A particle in a floor plan of eight rectangles

A · · · ·
B · · · ·
C · · · ·
D E F G H

The columns are 2, 2, 2, 2 and 2 wide, and the rows, from the top, 2, 2, 2 and 3 high. Bound the lowest eigenvalue λ of the continuum −∇² in the lettered region, with ψ = 0 on its walls. Where is the coarse lower bound's slack?

Bounds are rounded outwards (lower ones down, upper ones up). Gaps come from the printed bounds.

Enlarging the region lowers λ, so the enclosing 10×9 box gives λ ≥ π²(1/100 + 1/81) ≥ 0.2205. Rounding it into a disc of the same area 42 also lowers it (Faber–Krahn), so λ ≥ 2.4048²π/42 ≥ 0.4325. Along a wall-to-wall chord of length ℓ, the kinetic energy is at least π²/ℓ² per unit probability. Summed over the axis-parallel chords through a point, 1/ℓ² is 1/100 + 1/81 = 181/8100 in D; 1/100 + 1/9 = 109/900 in E, F, G and H; 1/81 + 1/4 = 85/324 in A, B and C. So λ ≥ 181π²/8100 ≥ 0.2205.

The inscribed 10×3 rectangle DEFGH gives λ ≤ 109π²/900 ≤ 1.196. A better trial state mixes the normalized ground states of two rectangles, each extended by zero: u₁ on DEFGH (10×3, level 1.196) and u₂ on ABCD (2×9, level 2.590). Where they overlap, (∫uᵢuⱼ, ∫∇uᵢ·∇uⱼ) is (0.0624, 0.0138) for u₁u₂. These are rounded to the safe side, and ψ = 25u₁ + u₂ has ∫ψ² ≥ 629.12 and ∫|∇ψ|² ≤ 750.78, so λ ≤ 1.194.

Hersch's method gives each shared edge its own number p, and adds p∫ψ² over that edge to the energy on one side and −p∫ψ² on the other, which changes nothing in total. Each rectangle then separates into intervals with these Robin coefficients at their ends (∞ at walls), and λ is at least the lowest rectangle's level. The table gives each interval's two coefficients and its ground state, with rounded constants and coordinates measured within the rectangle, and adds up the exact levels, each rounded down.

rectangle | x ends: ground state | y ends: ground state | level ≥
A | (∞, ∞): sin(πx/2) | (−1.16, ∞): sinh(1.14(2−y)) | 2.467 − 1.290 = 1.177
B | (∞, ∞): sin(πx/2) | (−1.14, 1.16): sinh(1.14(2−y) + 2.4) | 2.467 − 1.300 = 1.167
C | (∞, ∞): sin(πx/2) | (−1.14, 1.14): exp(−1.14y) | 2.467 − 1.300 = 1.167
D | (∞, −0.14): sin(0.685x) | (∞, 1.14): sin(0.836y) | 0.468 + 0.699 = 1.167
E | (0.14, 0): cos(0.253(2−x)) | (∞, ∞): sin(πy/3) | 0.063 + 1.096 = 1.159
F | (0, 0.15): cos(0.261x) | (∞, ∞): sin(πy/3) | 0.068 + 1.096 = 1.164
G | (−0.15, 0.45): sin(0.262(2−x) + 0.53) | (∞, ∞): sin(πy/3) | 0.068 + 1.096 = 1.164
H | (−0.45, ∞): sin(0.271(2−x)) | (∞, ∞): sin(πy/3) | 0.073 + 1.096 = 1.169

Hence λ ≥ 1.159, set by E. Subdividing tightens this. Each row below uses the optimal p on its grid for the lower bound, and Rayleigh–Ritz with piecewise biquadratic functions for the upper one. Graded parts grow as 1:3:5:… from both ends.

parts per side | numbers p | functions | lower | upper | gap/upper | time
1 | 7 | 15 | 1.163 | 1.198 | 2.9% | 7 ms
2 equal | 46 | 93 | 1.169 | 1.190 | 1.8% | 10 ms
4 equal | 220 | 441 | 1.1755 | 1.1815 | 0.51% | 30 ms
8 equal | 952 | 1905 | 1.1782 | 1.1806 | 0.20% | 80 ms
8 graded | 952 | 1905 | 1.1792 | 1.1805 | 0.11% | 80 ms
16 graded | 3952 | 7905 | 1.17999 | 1.18031 | 0.027% | 0.4 s

The certificate's 1.159 closes 97% of the gap between Faber–Krahn's 0.4325 and the upper bound 1.18031.

With undivided rectangles, the best p makes all 8 levels equal, and their Lagrange multipliers act as probabilities. On the best trial state the 8 inequalities have a total slack of 1.18031 − 1.163 ≈ 0.017. The shares, uncertified, are:

rectangle | multiplier | trial probability | slack
F | 32.7% | 35.8% | 3.2%
E | 33.2% | 29.6% | 17.8%
G | 17.8% | 21.6% | 0.5%
D | 12.2% | 8.8% | 71.1%
H | 3.1% | 3.9% | <0.1%
C | 1.0% | 0.3% | 7.4%
the other two together | <0.1% | <0.1% | <0.1%